11 particles with the Riesz repulsion 1/r⁹ in a periodic 3D cell

11 identical classical particles lie in a periodic cell of volume 11, which is the primitive cell of a bcc lattice. They and their images interact by v(r) = 1/r⁹. Enclose e₀, the least value of the energy per particle e.

Bounds, including those on the frustration, are rounded outwards (lower ones down, upper ones up). Gaps come from the printed bounds.

The edges are 2.427, 2.427, 2.427, and the wave exp(2πik·x) with indices (n₁ n₂ n₃) has k² = q/3.926, where q = n₁² + n₂² + n₃² + n₁n₂ + n₁n₃ + n₂n₃. Take Ewald's split v = s + w with s = ∫ exp(−τr²) τ^(7/2) dτ/Γ(9/2) over τ > π, and let a hat denote the Fourier transform. Then e = b + ½ Σ s(r) + ½ Σ m ŵ(k). The first sum is over a particle's partners and images, averaged over particles, and the second over k ≠ 0, with m = |Σ exp(2πik·x)|²/121. The constant is b = [ŵ(0) − w(0)]/2 = 0.825. Both sums are nonnegative, so e₀ ≥ 0.82.

A Bravais lattice fits if its reciprocal basis has integer indices with determinant ±11. The best found are:
basis | q | first three r (partners) | ½ Σ s | ½ Σ m ŵ | e, at most
(1 0 1) (2 −1 −2) (1 2 −2) | 3, 5, 5 | 0.953 (2), 0.978 (2), 1.103 (2) | 2.438 | 0.336 | 3.60
(1 −1 −1) (2 −1 1) (0 3 −2) | 2, 5, 7 | 0.806 (2), 0.918 (2), 1.05 (2) | 8.52 | 0.67 | 10.02
(1 0 1) (2 −1 −1) (0 3 −2) | 3, 3, 7 | 0.754 (2), 1.16 (2), 1.167 (2) | 12.3 | 0.5 | 13.7
(1 0 0) (0 3 −2) (2 −1 −3) | 1, 7, 9 | 0.662 (2), 0.764 (2), 0.978 (2) | 51.8 | 1.8 | 54.5
The best of 304 numerical descents is lower by 0.68. A particle's nearest partners average 0.55 at 0.98–0.99, 7.64 at 1.00–1.13, 0.91 at 1.15–1.17, 0.36 at 1.23–1.24, 0.36 at 1.29 and 0.18 at 1.37, and its verified energy gives e₀ ≤ 2.92.

Following Delsarte and Yudin, move a function g(x) = Σ g_k cos(2πk·x)/11 from the first sum to the second. Both stay nonnegative if g lies below s summed over images and g_k ≥ −ŵ(k), and the bound rises by [g₀ − g(0)]/2. Linear programs find g, and Taylor bounds on boxes prove the inequality. Gaps are relative to the 2.10 between b and the upper bound. Unused waves have g_k = 0, so their ½ Σ m ŵ is dropped, which is listed for the best trial on the same scale. The relaxed (dual) optimum can give an unused wave an impossible m ≤ −0.002, and the first with k² < 5.5 is named.
q up to | waves | lower bound | gap | dropped | violated | seconds
1 | 12 | 1.22 | 81% | 14% | m(1 1 −1) = −0.45 | 0.1
2 | 18 | 1.75 | 56% | 12% | m(2 0 −1) = −0.12 | 0.4
4 | 54 | 2.25 | 32% | 6.2% | m(3 −1 −1) = −0.11 | 0.3
9 | 176 | 2.38 | 26% | under 0.1% | m(3 1 −1) = −0.33 | 0.4
13 | 320 | 2.40 | 25% | under 0.1% | m(5 −1 −1) = −0.0071 | 0.8
19 | 530 | 2.40 | 25% | under 0.1% | m(4 2 −2) = −0.13 | 1.0
So 2.40 ≤ e₀ ≤ 2.92.

Some waves of the best certificate, with m averaged over those related by symmetry (uncertified; 0 means zero within the solvers' tolerance):
indices | number | q | k | ŵ | ŵ + g_k | m, relaxed | m, trial
(1 0 0) | 12 | 1 | 0.505 | 1.65 | 5.23 | 0 | 0.0023
(1 1 −1) | 6 | 2 | 0.714 | 0.603 | 1.57 | 0 | 0.022
(2 0 −1) | 24 | 3 | 0.874 | 0.230 | 0.307 | 0 | 0.033
(2 0 0) | 12 | 4 | 1.009 | 0.0901 | 0 | 0.23 | 0.055
(2 1 −1) | 24 | 5 | 1.129 | 0.0359 | 0 | 0.23 | 0.23
(3 −1 −1) | 8 | 6 | 1.236 | 0.0145 | 0 | 0.16 | 0.23
(3 0 −1) | 48 | 7 | 1.335 | 0.00594 | 0 | 0.097 | 0.13
(2 2 −2) | 6 | 8 | 1.428 | 0.00245 | 0.039 | 0 | 0.020
(3 0 0) | 12 | 9 | 1.514 | 0.00102 | 0 | 0.12 | 0.042
Over all waves, and from unrounded values, the trial's ½ Σ (ŵ + g_k) m is 61% of the gap, with 23% from (2 0 −1), and its pairs' s − g is the rest.

The infinite fcc crystal has e = 2.208. This cell provably frustrates it, by between 0.19 and 0.72 per particle.